Mean-field theory and entanglement in the XYZ model on a triangle with a tail

Each site has a spin ½ with Pauli matrices X, Y, Z, and a string is a product of these. Is the lowest energy of a product of single-site states also a lower bound on the lowest eigenvalue E₀?
  (a) H = −3X₁X₂ − X₁X₃ − X₂X₃ + 2X₃X₄ − 2Y₁Y₂ − 3Y₁Y₃ − 3Y₂Y₃ − Y₃Y₄ + 2Z₁Z₂ + Z₁Z₃ + Z₂Z₃ + 2Z₃Z₄
  (b) H = 2X₁X₂ + 2X₁X₃ + 2X₂X₃ + 2X₃X₄ + 2Y₁Y₂ + Y₁Y₃ + Y₂Y₃ + 2Y₃Y₄ + Z₁Z₂ + 2Z₁Z₃ + 2Z₂Z₃ + 2Z₃Z₄

Bounds are rounded outwards (lower ones down, upper ones up). Percentages come from the rounded numbers as printed.

(a) Such a product, with Bloch vectors (xᵢ, yᵢ, zᵢ), has the energy E = −3x₁x₂ − x₁x₃ − x₂x₃ + 2x₃x₄ − 2y₁y₂ − 3y₁y₃ − 3y₂y₃ − y₃y₄ + 2z₁z₂ + z₁z₃ + z₂z₃ + 2z₃z₄. Each vector has length at most 1, so with one Lagrange multiplier for each site,
  L = 5(x₁² + y₁² + z₁²) + 5(x₂² + y₂² + z₂²) + 7(x₃² + y₃² + z₃²) + (x₄² + y₄² + z₄²) ≤ 18,
and completing the squares gives
  2E + L = (2x₃ + x₄)² + (−y₃ + y₄)² + (2z₃ + z₄)² + (3/2)(−y₁ − y₂ + 2y₃)² + (7/2)(y₁ − y₂)² + (1/3)(−x₁ − x₂ + 3x₃)² + (2/21)(7x₁ − 5x₂)² + (16/7)x₂² + (1/3)(z₁ + z₂ + 3z₃)² + (1/42)(14z₁ + 5z₂)² + (57/14)z₂².
So every product of single-site states, and every mixture of them, has E ≥ −9.

Now allow entanglement, and start from the state with X₁X₂ = Y₁Y₂ = 1, X₃X₄ = Z₃Z₄ = −1. With c = cos θ and s = sin θ, U = exp(iθG/2) has U†PU = cP + i·sPG if P anticommutes with G. Apply U in turn for
  G = Y₁Z₃X₄, c₁ = 4/5, s₁ = 3/5
  G = X₂Y₃Z₄, c₂ = 12/13, s₂ = 5/13
Only products of the fixed strings have nonzero means in the starting state, so ⟨X₁X₂⟩ = c₁ = 4/5, ⟨X₁X₃⟩ = s₂ = 5/13, ⟨X₂X₃⟩ = c₁s₂ = 4/13, ⟨X₃X₄⟩ = −c₁ = −4/5, ⟨Y₁Y₂⟩ = c₂ = 12/13, ⟨Y₁Y₃⟩ = s₁ = 3/5, ⟨Y₂Y₃⟩ = s₁c₂ = 36/65, ⟨Y₃Y₄⟩ = −c₂ = −12/13, ⟨Z₁Z₂⟩ = ⟨Z₃Z₄⟩ = −c₁c₂ = −48/65, ⟨Z₁Z₃⟩ = −s₁s₂ = −3/13, ⟨Z₂Z₃⟩ = 0. This gives ⟨H⟩ = −3·(4/5) − 5/13 − 4/13 + 2·(−4/5) − 2·(12/13) − 3·(3/5) − 3·(36/65) + 12/13 + 2·(−48/65) − 3/13 + 2·(−48/65) = −797/65 ≤ −12.2615. That is 36% deeper than the bound on products. So mean-field theory gives no lower bound, and every ground state is entangled.

On any set of mutually anticommuting strings P, Σ⟨P⟩² ≤ 1, because the operator Σ⟨P⟩P has the mean Σ⟨P⟩² and squares to that same number. These inequalities can be added with weights. The weighted sets
  4 × {X₂X₃, Y₁Y₂, Z₁Z₃}
  7 × {X₁X₂, Y₁Y₃, Z₂Z₃}
  4 × {X₂X₃, Y₁Y₃, Z₁Z₂}
  1 × {X₁X₃, Y₂Y₃, Z₁Z₂}
  5 × {X₃X₄, Y₂Y₃, Z₁Z₃}
  5 × {X₁X₃, Y₂Y₃, Z₃Z₄}
  2 × {X₁X₃, Y₃Y₄, Z₂Z₃}
add up to 7⟨X₁X₂⟩² + 8⟨X₁X₃⟩² + 8⟨X₂X₃⟩² + 5⟨X₃X₄⟩² + 4⟨Y₁Y₂⟩² + 11⟨Y₁Y₃⟩² + 11⟨Y₂Y₃⟩² + 2⟨Y₃Y₄⟩² + 5⟨Z₁Z₂⟩² + 9⟨Z₁Z₃⟩² + 9⟨Z₂Z₃⟩² + 5⟨Z₃Z₄⟩² ≤ 28. By Cauchy–Schwarz, with each squared coupling divided by its coefficient in that sum,
  ⟨H⟩² ≤ 28·(9/7 + 1/8 + 1/8 + 4/5 + 4/4 + 9/11 + 9/11 + 1/2 + 4/5 + 1/9 + 1/9 + 4/5) = 101099/495,
so all states have ⟨H⟩ ≥ −14.2913.

Hence −14.2913 ≤ E₀ ≤ −12.2615, a gap of 17% of the trial energy's depth below the spectrum's mean (at 0). Numerically (uncertified) E₀ ≈ −12.3246, so the lower bound has 97% of the slack.

(b) Here E = 2x₁x₂ + 2x₁x₃ + 2x₂x₃ + 2x₃x₄ + 2y₁y₂ + y₁y₃ + y₂y₃ + 2y₃y₄ + z₁z₂ + 2z₁z₃ + 2z₂z₃ + 2z₃z₄. With
  L = 2(x₁² + y₁² + z₁²) + 2(x₂² + y₂² + z₂²) + 5(x₃² + y₃² + z₃²) + 2(x₄² + y₄² + z₄²) ≤ 11,
we have
  2E + L = 2(x₃ + x₄)² + 2(y₃ + y₄)² + 2(z₃ + z₄)² + 2(x₁ + x₂ + x₃)² + x₃² + (1/2)(2y₁ + 2y₂ + y₃)² + (5/2)y₃² + (1/2)(2z₁ + z₂ + 2z₃)² + (z₂ + z₃)² + (1/2)z₂².
So every product of single-site states has E ≥ −11/2 = −5.5.

Now allow entanglement, and take the state with X₁X₂ = Y₁Y₂ = X₃X₄ = Y₃Y₄ = −1. Only products of the fixed strings have nonzero means, so ⟨X₁X₃⟩ = ⟨X₂X₃⟩ = ⟨Y₁Y₃⟩ = ⟨Y₂Y₃⟩ = ⟨Z₁Z₃⟩ = ⟨Z₂Z₃⟩ = 0, ⟨Z₁Z₂⟩ = ⟨Z₃Z₄⟩ = −1. This gives ⟨H⟩ = 2·(−1) + 2·(−1) + 2·(−1) + 2·(−1) − 1 + 2·(−1) = −11. That is 100% deeper than the bound on products, so the ground state is entangled.

The weighted sets
  4 × {X₂X₃, Y₁Y₂, Z₁Z₃}
  4 × {X₁X₂, Y₁Y₃, Z₂Z₃}
  2 × {X₂X₃, Y₁Y₃, Z₁Z₂}
  1 × {X₃X₄, Y₁Y₃, Z₂Z₃}
  3 × {X₃X₄, Y₂Y₃, Z₁Z₃}
  4 × {X₁X₃, Y₂Y₃, Z₃Z₄}
  3 × {X₁X₃, Y₃Y₄, Z₂Z₃}
  1 × {X₂X₃, Y₃Y₄, Z₁Z₃}
add up to 4⟨X₁X₂⟩² + 7⟨X₁X₃⟩² + 7⟨X₂X₃⟩² + 4⟨X₃X₄⟩² + 4⟨Y₁Y₂⟩² + 7⟨Y₁Y₃⟩² + 7⟨Y₂Y₃⟩² + 4⟨Y₃Y₄⟩² + 2⟨Z₁Z₂⟩² + 8⟨Z₁Z₃⟩² + 8⟨Z₂Z₃⟩² + 4⟨Z₃Z₄⟩² ≤ 22. By Cauchy–Schwarz,
  ⟨H⟩² ≤ 22·(4/4 + 4/7 + 4/7 + 4/4 + 4/4 + 1/7 + 1/7 + 4/4 + 1/2 + 4/8 + 4/8 + 4/4) = 1221/7,
so all states have ⟨H⟩ ≥ −13.2072.

Hence −13.2072 ≤ E₀ ≤ −11, a gap of 20% of the trial energy's depth below the spectrum's mean (at 0). Numerically E₀ ≈ −11.0000, so the lower bound has all of the slack.